Critical couplings of the well e^(−r) + 10e^(−6r), from Birman–Schwinger traces

In the continuum in three dimensions, H = −∇² − g v(r) (ħ = 1, mass ½), with v(r) = e^(−r) + 10e^(−6r). Bound states with ℓ = 0 appear at couplings g₁ < g₂ < …. Bound the first two from the sums Tₙ = Σⱼ gⱼ⁻ⁿ, then repeat for v multiplied by e^(−r) and for v multiplied by r.

Bounds are rounded outwards (lower ones down, upper ones up). Percentages come from the printed numbers.

At zero energy the reduced radial function obeys f″ = −g v f. Starting from f(∞) = 1, it is regular when the Jost function D(g) = f(0) vanishes. In f = Σ(−g)ⁿfₙ, with f₀ = 1, each fₙ₊₁ is v fₙ integrated twice from infinity. With D = Σ(−g)ⁿdₙ:

v f₀ = e^(−r) + 10e^(−6r)
f₁ = e^(−r) + 5e^(−6r)/18
d₁ = 1 + 5/18 = 23/18 ≈ 1.277778
v f₁ = e^(−2r) + 185e^(−7r)/18 + 25e^(−12r)/9
f₂ = e^(−2r)/4 + 185e^(−7r)/882 + 25e^(−12r)/1296
d₂ = 1/4 + 185/882 + 25/1296 = 30421/63504 ≈ 0.4790407
v f₂ = e^(−3r)/4 + 1195e^(−8r)/441 + 134425e^(−13r)/63504 + 125e^(−18r)/648
f₃ = e^(−3r)/36 + 1195e^(−8r)/28224 + 134425e^(−13r)/10732176 + 125e^(−18r)/209952
d₃ = 1/36 + 1195/28224 + 134425/10732176 + 125/209952 ≈ 0.08323842
d₄ ≈ 0.008271232, d₅ ≈ 0.0005302920, d₆ ≈ 0.00002371789

Decimals are shown rounded, and later steps use unrounded values. D is the determinant Π(1 − g/gⱼ) of a positive kernel, so T₁ = d₁, T₂ = d₁T₁ − 2d₂, and so on by Newton's identities:

T₂ = 529/324 − 30421/31752 = 21421/31752 ≈ 0.6746347
T₃ = 492683/571536 − 699683/1143072 + 289438729/1159075008 ≈ 0.4996409
T₄ ≈ 0.6384301 − 0.3231775 + 0.1063602 − 0.03308493 ≈ 0.3885279
T₅ ≈ 0.3053421, T₆ ≈ 0.2405833

Positivity means Tₙ^(−1/n) < g₁ < Tₙ₋₁/Tₙ. By Bonferroni's inequalities, the first zero of D cut off at order n is a lower bound for odd n and an upper one for even n. A validated node count gives 1.26807258 < g₁ < 1.26807259, and brackets give each printed bound's relative error, from the middle of that interval.

n | Tₙ^(−1/n) | Tₙ₋₁/Tₙ | zero at order n
1 | 0.78 (38%) | none | 0.78 (38%)
2 | 1.217 (4.0%) | 1.90 (50%) | none
3 | 1.2602 (0.62%) | 1.351 (6.5%) | 1.226 (3.3%)
4 | 1.2666 (0.12%) | 1.286 (1.4%) | 1.2723 (0.33%)
5 | 1.26777 (0.024%) | 1.2725 (0.35%) | 1.26783 (0.019%)
6 | 1.268009 (0.0050%) | 1.2692 (0.089%) | 1.2680825 (0.00078%)

Four traces also define a 2×2 Ritz problem, (T₁ − gT₂)(T₃ − gT₄) = (T₂ − gT₃)², or g² − 12.77743g + 14.69520 = 0. Its roots G₁ ≈ 1.2779 and G₂ ≈ 11.500 give g₁ ≤ 1.2779, 1.8 times closer than T₃/T₄, and g₂ ≤ 11.50. Taking G₂⁻⁴ ≈ 0.0000572 out of T₄ raises that trace's bound from 1.266614 to g₁ ≥ 1.266661, which removes 3.2% of its error. Taking G₁⁻² ≈ 0.61236 out of T₂ gives g₂ ≥ 4.00, which is 18% below the node count's g₂ ≈ 4.9063.

For v multiplied by e^(−r):
v f₀ = e^(−2r) + 10e^(−7r)
f₁ = e^(−2r)/4 + 10e^(−7r)/49
d₁ = 1/4 + 10/49 = 89/196 ≈ 0.4540816
v f₁ = e^(−4r)/4 + 265e^(−9r)/98 + 100e^(−14r)/49
f₂ = e^(−4r)/64 + 265e^(−9r)/7938 + 25e^(−14r)/2401
d₂ = 1/64 + 265/7938 + 25/2401 = 739601/12446784 ≈ 0.05942105
v f₂ = e^(−6r)/64 + 24085e^(−11r)/127008 + 66950e^(−16r)/194481 + 250e^(−21r)/2401
f₃ = e^(−6r)/2304 + 24085e^(−11r)/15367968 + 33475e^(−16r)/24893568 + 250e^(−21r)/1058841
d₃ = 1/2304 + 24085/15367968 + 33475/24893568 + 250/1058841 ≈ 0.003582081
d₄ ≈ 0.0001231367
T₂ = 7921/38416 − 739601/6223392 = 543601/6223392 ≈ 0.08734802
T₃ = 48380489/1219784832 − 65824489/2439569664 + 1057386991/98395976448 ≈ 0.02342737
T₄ ≈ 0.0106379373 − 0.0051903115 + 0.0016265571 − 0.0004925469 ≈ 0.006581636
Then g² − 36.16956g + 115.4742 = 0, so 3.5110 ≤ g₁ ≤ 3.539 and, from T₂, 11.5 ≤ g₂ ≤ 32.7.

For v multiplied by r:
v f₀ = r e^(−r) + 10r e^(−6r)
f₁ = (2 + r)e^(−r) + (5/54 + 5r/18)e^(−6r)
d₁ = 2 + 5/54 = 113/54 ≈ 2.092593
v f₁ = (2r + r²)e^(−2r) + (1085r/54 + 185r²/18)e^(−7r) + (25r/27 + 25r²/9)e^(−12r)
f₂ = (7/8 + r + r²/4)e^(−2r) + (9260/64827 + 9815r/18522 + 185r²/882)e^(−7r) + (175/93312 + 25r/1944 + 25r²/1296)e^(−12r)
d₂ = 7/8 + 9260/64827 + 175/93312 ≈ 1.019717
d₃ ≈ 0.2182983, d₄ ≈ 0.02617608
T₂ = 12769/2916 − 228459583/112021056 = 29119369/12446784 ≈ 2.339509
T₃ ≈ 4.895640 − 2.133853 + 0.6548949 ≈ 3.416682
T₄ ≈ 7.1497245 − 2.3856379 + 0.4568094 − 0.1047043 ≈ 5.116192
Then g² − 9.175230g + 5.670104 = 0, so 0.66491 ≤ g₁ ≤ 0.6664 and, from T₂, 3.37 ≤ g₂ ≤ 8.51.

In these two cases node counts give g₁ ≈ 3.5144 and 0.66504, and g₂ ≈ 14.087 and 4.0060, so g₂/g₁ goes from 3.87 to 4.01 and 6.02. Bargmann's 1/T₁ now falls short of g₁ by 37% and 28%, and T₂^(−1/2) by 3.7% and 1.7%.